Low levels of a sum of two powers in four dimensions, bounded by tangent power laws

In the continuum in four dimensions, H = −∇² + V(r) (ħ = 1, mass ½), with V(r) = r^(5/2) + r. A level (n,ℓ) has n radial nodes and angular momentum ℓ. Bound (0,0), (0,1), (1,0), (0,2), (1,1), (0,3), (1,2), (0,4) and (2,1), with errors relative to each level's kinetic energy.

Bounds are rounded outwards (lower ones down, upper ones up). Errors and gaps come from the printed numbers.

Here V′ = 1 + 2.5r^(3/2) is positive, and V″ = 3.75√r. If V is a convex function of h(r), each tangent c + a h lies below V and bounds every level from below, by min–max. Concavity gives upper bounds. Any contact radius t is valid. The tables round the best t, and give the tangent's a and c, the level in the potential a h, and the bound that results. Errors are measured from the middle of the node count's intervals, in the last table.

For h = −1/r, rV″ + 2V′ = 2 + 8.75r^(3/2) is positive, so V is convex in h. Then a = t² + 2.5t^(7/2) and c = 2t + 3.5t^(5/2). The Coulomb levels give E ≥ c − 0.25a²/N², with N = n + ℓ + 1.5. This is best where t³V′ = t³ + 2.5t^(9/2) equals 2N².
level | N | t | a | c | level of a h | lower | error
(0,0) | 1.5 | 1.06 | 4.189 | 6.169 | −1.950 | 4.21 | 51%
(0,1) | 2.5 | 1.36 | 9.183 | 10.269 | −3.373 | 6.89 | 35%
(1,0) | 2.5 | 1.36 | 9.183 | 10.269 | −3.373 | 6.89 | 75%
(0,2) | 3.5 | 1.6 | 15.513 | 14.534 | −4.911 | 9.62 | 26%
(1,1) | 3.5 | 1.6 | 15.513 | 14.534 | −4.911 | 9.62 | 61%
(0,3) | 4.5 | 1.79 | 22.388 | 18.584 | −6.188 | 12.39 | 21%
(1,2) | 4.5 | 1.79 | 22.388 | 18.584 | −6.188 | 12.39 | 51%
(0,4) | 5.5 | 1.97 | 30.708 | 23.005 | −7.793 | 15.21 | 18%
(2,1) | 4.5 | 1.79 | 22.39 | 18.58 | −6.19 | 12.3 | 73%

For h = r, V″ = 3.75√r is positive, so V is convex in h. Then a = 1 + 2.5t^(3/2) and c = −1.5t^(5/2). By scaling, E ≥ c + ε a^(2/3), where ε is a node-count bound for −∇² + r.
level | ε | t | a | c | level of a h | lower | error
(0,0) | 2.872 | 1.18 | 4.205 | −2.269 | 7.482 | 5.21 | 14%
(0,1) | 3.8175 | 1.45 | 5.3651 | −3.798 | 11.699 | 7.90 | 10%
(1,0) | 4.493 | 1.63 | 6.2026 | −5.0882 | 15.1677 | 10.07 | 19%
(0,2) | 4.6581 | 1.67 | 6.3953 | −5.406 | 16.049 | 10.64 | 8.0%
(1,1) | 5.2629 | 1.82 | 7.1383 | −6.703 | 19.511 | 12.80 | 17%
(0,3) | 5.429 | 1.86 | 7.3418 | −7.077 | 20.508 | 13.43 | 6.6%
(1,2) | 5.9857 | 1.99 | 8.0181 | −8.380 | 23.979 | 15.59 | 15%
(0,4) | 6.1486 | 2 | 8.0711 | −8.485 | 24.740 | 16.25 | 5.7%
(2,1) | 6.5415 | 2.1 | 8.608 | −9.59 | 27.48 | 17.8 | 20%

For h = r³, rV″ − 2V′ = −2 − 1.25r^(3/2) is negative, so V is concave in h. Then a = (2/t² + 5/√t)/6 and c = 2t/3 + t^(5/2)/6. By scaling, E ≤ c + ε a^(2/5), where ε is a node-count bound for −∇² + r³.
level | ε | t | a | c | level of a h | upper | error
(0,0) | 4.79 | 1.25 | 0.9587 | 1.124 | 4.710 | 5.84 | 9.0%
(0,1) | 7.6472 | 1.51 | 0.82435 | 1.474 | 7.079 | 8.56 | 5.7%
(1,0) | 11.128 | 1.75 | 0.7388 | 1.842 | 9.859 | 11.71 | 9.4%
(0,2) | 10.693 | 1.72 | 0.7481 | 1.793 | 9.521 | 11.32 | 4.1%
(1,1) | 14.416 | 1.93 | 0.68933 | 2.149 | 12.423 | 14.58 | 7.8%
(0,3) | 13.889 | 1.9 | 0.69690 | 2.096 | 12.021 | 14.12 | 3.1%
(1,2) | 17.805 | 2.1 | 0.65064 | 2.465 | 14.993 | 17.46 | 6.5%
(0,4) | 17.213 | 2.1 | 0.65064 | 2.465 | 14.494 | 16.96 | 2.5%
(2,1) | 21.715 | 2.3 | 0.612496 | 2.870 | 17.848 | 20.72 | 7.9%

A validated node count gives the true levels. They are shown with the gap between the best bounds above, the uncertified kinetic energy and mean radius, and the local power 1 + rV″/V′ there:
level | E between | envelope gap | ⟨T⟩ | ⟨r⟩ | power
(0,0) | 5.595 and 5.596 | 23% | 2.73 | 1.14 | 2.13
(0,1) | 8.323 and 8.324 | 16% | 4.15 | 1.41 | 2.21
(1,0) | 11.172 and 11.173 | 29% | 5.70 | 1.53 | 2.24
(0,2) | 11.090 and 11.091 | 12% | 5.62 | 1.64 | 2.26
(1,1) | 14.020 and 14.021 | 25% | 7.21 | 1.73 | 2.28
(0,3) | 13.897 and 13.898 | 9.7% | 7.11 | 1.83 | 2.29
(1,2) | 16.894 and 16.895 | 21% | 8.75 | 1.91 | 2.30
(0,4) | 16.740 and 16.741 | 8.2% | 8.63 | 2.00 | 2.31
(2,1) | 19.897 and 19.898 | 28% | 10.4 | 1.99 | 2.31

Of the eight steps between these levels in order of energy, the envelopes prove (0,0) < (0,1), (0,1) < (0,2), (1,0) < (0,3), (1,1) < (0,4) and (1,2) < (2,1).